Counting the bound states of a Morse-like well

(a) A particle on the line has H = −d²/dx² + V with V = (1/2)e^(−4x) − (1/4)e^(−2x) − e^(−x) (ħ²/2m = 1). How many levels E₀ < E₁ < … lie below the continuum? Also enclose the highest of them.
(b) As in (a), with V = (1/2)e^(−4x) − (1/4)e^(−2x) − 2e^(−x).

Bounds are rounded outwards (lower ones down, upper ones up). Gaps and percentages come from the rounded numbers as printed.

(a) Put y = e^(−x) > 0, so that y′ = −y and V = y⁴/2 − y²/4 − y. The continuum starts at 0, which is also the min–max value of any level that doesn't exist.

The Morse potential V₀ = 4y² − 6y has levels eₙ = −(1 − n)² for n < 1, and a continuum from 0. Since
  V − V₀ = y⁴/2 − 17y²/4 + 5y = (1/2)y²(y − 2)² + 2y(y − 25/16)² + 15y/128 ≥ 0
min–max gives E₁ ≥ 0. So there is at most one level.

Take ψ = (1 + 2y)φ with φ = y^(1/6) e^(−2y), so that ψ′/φ = 4y² − y/3 − 1/6. Averaging over the normalized φ², ⟨yⁿ⁺¹⟩/⟨yⁿ⟩ = (3n + 1)/12, so ⟨y⟩ = 1/12, ⟨y²⟩ = 1/36, ⟨y³⟩ = 7/432, ⟨y⁴⟩ = 35/2592, ⟨y⁵⟩ = 455/31104 and ⟨y⁶⟩ = 455/23328. Then
  norm = ⟨4y² + 4y + 1⟩ = 1/9 + 1/3 + 1 = 13/9
  kinetic = ⟨16y⁴ − 8y³/3 − 11y²/9 + y/9 + 1/36⟩ = 35/162 − 7/162 − 11/324 + 1/108 + 1/36 = 19/108
  potential = ⟨2y⁶ + 2y⁵ − y⁴/2 − 5y³ − 17y²/4 − y⟩ = 455/11664 + 455/15552 − 35/5184 − 35/432 − 17/144 − 1/12 = −5153/23328
and E₀ ≤ (19/108 − 5153/23328)/(13/9) = −1049/33696 < −0.0311. That is below 0, so the count is exactly one.

For real W(x), integrating ‖ψ′ + Wψ‖² by parts gives H = A†A + U, with A = d/dx + W and U = V + W′ − W². As A†A ≥ 0, E₀ ≥ inf U, and a number lies under U if the difference can be written with no negative term. With W = ky² + by + a, U = (1/2 − k²)y⁴ − 2bky³ − (2ak + b² + 2k + 1/4)y² − (2ab + b + 1)y − a², and inf U is largest near a = 0.191, b = −0.668 and k = −0.482. For W = −12y²/25 − 33y/50 + 19/100,
  W′ = 24y²/25 + 33y/50 and W² = 144y⁴/625 + 396y³/625 + 633y²/2500 − 627y/2500 + 361/10000
  U = 337y⁴/1250 − 396y³/625 + 571y²/1250 − 223y/2500 − 361/10000
  U + 21/500 = (337/1250)(y² − 396y/337 + 1/8)² + (2/135)(y − 27/80)² + 169y²/72792 ≥ 0
so E₀ ≥ −21/500 = −0.042.

So −0.0420 ≤ E₀ ≤ −0.0311, a gap of 33% of its binding energy. Numerically (uncertified) E₀ ≈ −0.03349. On the same scale the lower bound misses it by 25%, and the upper by 7.1%.

(b) Put y = e^(−x) > 0, so that y′ = −y and V = y⁴/2 − y²/4 − 2y.

The Morse potential V₀ = y² − 3y has levels eₙ = −(1 − n)² for n < 1, and a continuum from 0. Since
  V − V₀ = y⁴/2 − 5y²/4 + y = y(y − 1)²(y/2 + 1) + y²/4 ≥ 0
min–max gives E₁ ≥ 0. So there is at most one level.

Take ψ = (1 + 3y)φ with φ = √y·e^(−2y), so that ψ′/φ = 6y² − 5y/2 − 1/2. Averaging over the normalized φ², ⟨yⁿ⁺¹⟩/⟨yⁿ⟩ = (n + 1)/4, so ⟨y⟩ = 1/4, ⟨y²⟩ = 1/8, ⟨y³⟩ = 3/32, ⟨y⁴⟩ = 3/32, ⟨y⁵⟩ = 15/128 and ⟨y⁶⟩ = 45/256. Then
  norm = ⟨9y² + 6y + 1⟩ = 9/8 + 3/2 + 1 = 29/8
  kinetic = ⟨36y⁴ − 30y³ + y²/4 + 5y/2 + 1/4⟩ = 27/8 − 45/16 + 1/32 + 5/8 + 1/4 = 47/32
  potential = ⟨9y⁶/2 + 3y⁵ − 7y⁴/4 − 39y³/2 − 49y²/4 − 2y⟩ = 405/512 + 45/128 − 21/128 − 117/64 − 49/32 − 1/2 = −1475/512
and E₀ ≤ (47/32 − 1475/512)/(29/8) = −723/1856 < −0.3895. That is below 0, so the count is exactly one.

With W = ky² + by + a, U = (1/2 − k²)y⁴ − 2bky³ − (2ak + b² + 2k + 1/4)y² − (2ab + b + 2)y − a², and inf U is largest near a = 0.609, b = −0.752 and k = −0.515. For W = −y²/2 − 19y/25 + 61/100,
  W′ = y² + 19y/25 and W² = y⁴/4 + 19y³/25 − 81y²/2500 − 1159y/1250 + 3721/10000
  U = y⁴/4 − 19y³/25 + 489y²/625 − 391y/1250 − 3721/10000
  U + 5/12 = (1/4)(y² − 38y/25 + 2/5)² + (3/625)(y − 11/12)² + 1/1875 ≥ 0
so E₀ ≥ −5/12 > −0.4167.

So −0.4167 ≤ E₀ ≤ −0.3895, a gap of 6.8% of its binding energy. Numerically (uncertified) E₀ ≈ −0.39836. On the same scale the lower bound misses it by 4.6%, and the upper by 2.2%.